Four estimates tested against bounds for the Bose–Hubbard model on a wheel with five spokes

The bonds ⟨ij⟩ are 1–2, 1–5, 1–6, 2–3, 2–6, 3–4, 3–6, 4–5, 4–6, 5–6. N bosons have H = −Σ t(bᵢ†bⱼ + bⱼ†bᵢ) + Σ U nᵢ(nᵢ − 1)/2. On which side of the lowest eigenvalue E₀ do the usual estimates from three moments of a state φ fall?
  (a) N = 2; t = 1; U = −1; φ is built from a configuration of lowest energy
  (b) N = 2; t = 1; U = 3; φ is spread over all configurations
  (c) N = 2; t = 3; U = 20 on site 6 and 6 elsewhere; φ is built from a configuration of lowest energy

Bounds are rounded outwards (lower ones down, upper ones up), while estimates and Ritz values are rounded to the nearest. Percentages come from the rounded numbers as printed.

(a) Use the symmetric wavefunction ψ of the N positions, labelled by the sites' occupations. A hop from a site with n bosons then carries a factor n. No off-diagonal element is positive, so by Perron–Frobenius some ground state is nonnegative and has every symmetry. Up to the site permutations (1 2 3 4 5) and (1 2)(3 5), the amplitudes (with their weights) are ψ₁ on 200000 (5), ψ₂ on 110000 (10), ψ₃ on 101000 (10), ψ₄ on 100001 (10), ψ₅ on 000002 (1). The weight w counts the configurations that share an amplitude, times N!/Π nᵢ!. H is symmetric for the squared norm Σ wψ², and ⟨H⟩ = Σ wψ(Hψ)/Σ wψ². On the amplitudes, H acts as
  (Hψ)₁ = −ψ₁ − 4ψ₂ − 2ψ₄
  (Hψ)₂ = −2ψ₁ − 2ψ₃ − 2ψ₄
  (Hψ)₃ = −2ψ₂ − 2ψ₃ − 2ψ₄
  (Hψ)₄ = −ψ₁ − 2ψ₂ − 2ψ₃ − 2ψ₄ − ψ₅
  (Hψ)₅ = −10ψ₄ − ψ₅

φ = (1, 0, 0, 0, 0) has Hφ = (−1, −2, 0, −1, 0) and H²φ = (11, 4, 6, 7, 10). Its means of H, H² and H³ are −5/5, 55/5, −205/5, so its energy is η = −1, with variance σ² = 10 and third central moment κ = −10. In the span of φ and Hφ, the Ritz values are η + y ± √(y² + σ²) with y = κ/(2σ²), here −3/2 ± √(1/4 + 10) ≈ −4.702, 1.702, and φ's squared overlap with the lower state is p = [1 + y/√(y² + σ²)]/2 ≈ 0.422.

For any positive ψ, the lowest level is a weighted average of the entry-by-entry ratios Hψ/ψ, as the overlap of ψ with that nonnegative ground state shows. So the least ratio is a lower bound (Barta), while ⟨H⟩ is an upper bound. ψ = (25, 22, 21, 32, 53) gives Hψ = (−177, −156, −150, −228, −373), with ratios of about −7.08, −7.09, −7.14, −7.125, −7.04. The least gives E₀ ≥ −50/7 ≥ −7.1429, and ⟨H⟩ = (−22125 − 34320 − 31500 − 72960 − 19769)/(3125 + 4840 + 4410 + 10240 + 2809) ≤ −7.1064.

Hence −7.1429 ≤ E₀ ≤ −7.1064, a gap of 0.60% of the trial energy's depth below the best unsymmetrized configuration (at −1). Numerically (uncertified) E₀ ≈ −7.1066, so the lower bound has over 99% of the slack.

Set against that enclosure, the estimates from φ (with the Ritz values and p unrounded) are
  Weinstein, η − σ: −4.162, above E₀
  Temple, η − σ²/(β − η) with the upper Ritz value for β: −4.702, above E₀
  Davidson, which multiplies the lower Ritz value's gain on η by 2 − p: −6.841, above E₀
  connected moments, η − σ⁴/κ: 9.000, above E₀
Temple's formula has returned the lower Ritz value, an upper bound: it needs a β that is at most the second level. Weinstein's interval η ± σ always holds some level, but here not the lowest.

(b) Now
  (Hψ)₁ = 3ψ₁ − 4ψ₂ − 2ψ₄
  (Hψ)₂ = −2ψ₁ − 2ψ₃ − 2ψ₄
  (Hψ)₃ = −2ψ₂ − 2ψ₃ − 2ψ₄
  (Hψ)₄ = −ψ₁ − 2ψ₂ − 2ψ₃ − 2ψ₄ − ψ₅
  (Hψ)₅ = −10ψ₄ + 3ψ₅

φ = (1, 1, 1, 1, 1) has Hφ = (−3, −6, −6, −8, −7) and H²φ = (31, 34, 40, 50, 59). Its means of H, H² and H³ are −222/36, 1454/36, −9318/36, so η = −37/6, with σ² = 85/36 and κ = 1045/54. The Ritz values are −211/102 ± √(43681/2601 + 85/36) ≈ −6.445, 2.308, and p ≈ 0.968.

ψ = (19, 26, 28, 37, 39) gives Hψ = (−121, −168, −182, −240, −253), with ratios of about −6.37, −6.46, −6.5, −6.49, −6.49. The least gives E₀ ≥ −13/2 = −6.5, and ⟨H⟩ = (−11495 − 43680 − 50960 − 88800 − 9867)/(1805 + 6760 + 7840 + 13690 + 1521) = −7877/1216 ≤ −6.4777.

Hence −6.5 ≤ E₀ ≤ −6.4777, a gap of 0.34% of the trial energy's depth below the best unsymmetrized configuration (at 0). Numerically E₀ ≈ −6.4779, so the lower bound has over 99% of the slack.

Set against that enclosure, the estimates from φ (with the Ritz values and p unrounded) are
  Weinstein: −7.703, below E₀
  Temple: −6.445, above E₀
  Davidson: −6.454, above E₀
  connected moments: −6.455, above E₀

(c) Now
  (Hψ)₁ = 6ψ₁ − 12ψ₂ − 6ψ₄
  (Hψ)₂ = −6ψ₁ − 6ψ₃ − 6ψ₄
  (Hψ)₃ = −6ψ₂ − 6ψ₃ − 6ψ₄
  (Hψ)₄ = −3ψ₁ − 6ψ₂ − 6ψ₃ − 6ψ₄ − 3ψ₅
  (Hψ)₅ = −30ψ₄ + 20ψ₅

φ = (0, 1, 0, 0, 0) has Hφ = (−12, 0, −6, −6, 0) and H²φ = (−36, 144, 72, 108, 180). Its means of H, H² and H³ are 0/10, 1440/10, −8640/10, so η = 0, with σ² = 144 and κ = −864. The Ritz values are −3 ± √(9 + 144) ≈ −15.369, 9.369, and p ≈ 0.379.

ψ = (28, 35, 37, 47, 36) gives Hψ = (−534, −672, −714, −906, −690), with ratios of about −19.07, −19.2, −19.30, −19.28, −19.17. The least gives E₀ ≥ −714/37 ≥ −19.2973, and ⟨H⟩ = (−74760 − 235200 − 264180 − 425820 − 24840)/(3920 + 12250 + 13690 + 22090 + 1296) ≤ −19.2465.

Hence −19.2973 ≤ E₀ ≤ −19.2465, a gap of 0.26% of the trial energy's depth below the best unsymmetrized configuration (at 0). Numerically E₀ ≈ −19.2467, so the lower bound has over 99% of the slack.

Set against that enclosure, the estimates from φ (with the Ritz values and p unrounded) are
  Weinstein: −12.000, above E₀
  Temple: −15.369, above E₀
  Davidson: −24.918, below E₀
  connected moments: 24.000, above E₀